Bottom of the lowest band, from local energies, in a body-centred orthorhombic lattice with space group Ibam

A particle in the infinite continuum has H = −∇² + V, where

V = 5 C₁ + 2.5 C₂
C₁ = cos x cos y
C₂ = sin x sin 2y cos z

The coordinates are the phases bᵢ·r of the conventional cell's reciprocal basis, so ∇² = ∂x² + 0.75∂y² + 1.25∂z², with energies in units of ħ²b₁²/2m. Reciprocal vectors G = (h, j, l) have integer entries with h + j + l even, and |G|² = h² + 0.75j² + 1.25l². Bound the least energy E₀, which is measured from V's mean.

Bounds are rounded outwards (lower ones down, upper ones up). Percentages come from the printed numbers.

Term by term V ≥ −(5×1 + 2.5×1) = −7.5, and subdividing the cell proves V ≥ v = −5.01. To improve on E₀ ≥ −5.01, write H = (∇ + ∇S)†·(∇ + ∇S) + ε, with S real and periodic. Here ε = V + ∇²S − |∇S|² is the local energy of exp(−S). The first term is nonnegative and annihilates exp(−S), so min ε ≤ E₀ ≤ max ε (Barta).

Build S from C₁ and C₂. Each symmetrized wave C below has −∇²C = tC, so its coefficient in ∇Cᵢ·∇Cⱼ is that in CᵢCⱼ times (tᵢ + tⱼ − t)/2.

wave | t | size at most
C₁ | 1.75 | 1
C₂ | 5.25 | 1
C₃ = cos 2y | 3 | 1
C₄ = cos 2x | 4 | 1
C₅ = cos 2z | 5 | 1
C₆ = sin 2x sin y cos z | 6 | 1
C₇ = cos 2x cos 2y | 7 | 1
C₈ = cos 2x cos 2z | 9 | 1
C₉ = sin 2x sin 3y cos z | 12 | 1
C₁₀ = cos 4y | 12 | 1
C₁₁ = cos 2x cos 4y | 16 | 1
C₁₂ = cos 4y cos 2z | 17 | 1
C₁₃ = cos 2x cos 4y cos 2z | 21 | 1

C₁² = 1/4 + (1/4) C₃ + (1/4) C₄ + (1/4) C₇, so |∇C₁|² = 7/16 + (1/16) C₃ − (1/16) C₄ − (7/16) C₇
C₁C₂ = (1/4) C₆ + (1/4) C₉, so ∇C₁·∇C₂ = (1/8) C₆ − (5/8) C₉
C₂² = 1/8 − (1/8) C₄ + (1/8) C₅ − (1/8) C₈ − (1/8) C₁₀ + (1/8) C₁₁ − (1/8) C₁₂ + (1/8) C₁₃, so |∇C₂|² = 21/32 − (13/32) C₄ + (11/32) C₅ − (3/32) C₈ + (3/32) C₁₀ − (11/32) C₁₁ + (13/32) C₁₂ − (21/32) C₁₃

For S = s₁C₁ + s₂C₂, ε has mean −0.4375 s₁² − 0.65625 s₂², and its terms include C₁ times 5 − 1.75 s₁ and C₂ times 2.5 − 5.25 s₂.

The coefficients 20/7 and 10/21 would make ∇²S cancel V. Tuned for a term-by-term estimate, S = 0.52 C₁ + 0.47 C₂ gives
ε = −0.263265625 + 4.09 C₁ + 0.0325 C₂ − 0.0169 C₃ + 0.106640625 C₄ − 0.075934375 C₅ − 0.0611 C₆ + 0.1183 C₇ + 0.020709375 C₈ + 0.3055 C₉ − 0.020709375 C₁₀ + 0.075934375 C₁₁ − 0.089740625 C₁₂ + 0.144965625 C₁₃.
The waves add up to at most 5.159 in size, so E₀ ≥ −5.43, which is no better than v.

Tuned for the true minimum, S = 1.3 C₁ + 0.28 C₂ gives
ε = −0.790825 + 2.725 C₁ + 1.03 C₂ − 0.105625 C₃ + 0.137475 C₄ − 0.02695 C₅ − 0.091 C₆ + 0.739375 C₇ + 0.00735 C₈ + 0.455 C₉ − 0.00735 C₁₀ + 0.02695 C₁₁ − 0.03185 C₁₂ + 0.05145 C₁₃.
Subdivision proves −2.90 ≤ ε ≤ 2.8 everywhere.

Since min ε is concave in S, it can be maximized numerically, and then proved by subdivision. The listed waves join S in order of their terms' sizes in the last ε above. The shortfall is measured from the upper end of −2.3716 ≤ E₀ ≤ −2.3715, which Ritz's method and a Schur complement give in 590 fully symmetric functions (the ground state is positive, so it has that symmetry).

waves in S | rounded coefficients of C₁, C₂ | E₀ ≥ | relative shortfall | time
C₁ and C₂ | 1.3, 0.28 | −2.90 | 22% | 0.1 s
+ C₇, C₉ | 1.7, 0.33 | −2.67 | 13% | 2.2 s
+ C₃, C₄, C₆ | 1.7, 0.35 | −2.55 | 7.5% | 4.3 s
+ C₅, C₈, C₁₀, C₁₁, C₁₂, C₁₃ | 1.7, 0.35 | −2.50 | 5.4% | 0.7 s
+ 13 more from the previous row's ε | 1.9, 0.37 | −2.409 | 1.6% | 1.0 s

The dual of the first row minimizes the energy over densities subject only to the uncertainty relation ⟨−∇²⟩ ≥ (49/64) ⟨C₁⟩²/⟨7/16 + (1/16) C₃ − (1/16) C₄ − (7/16) C₇⟩ and those for other mixtures of C₁ and C₂. These means are uncertified:

mean of | relaxed density | ground state
C₁ | −0.70 | −0.68
C₂ | −0.10 | −0.05
−∇² | 0.87 | 1.1

Second-order perturbation theory gives −5²×(1/4)/1.75 − 2.5²×(1/8)/5.25 ≈ −3.720, which is provably too low, by about 57% of |E₀|.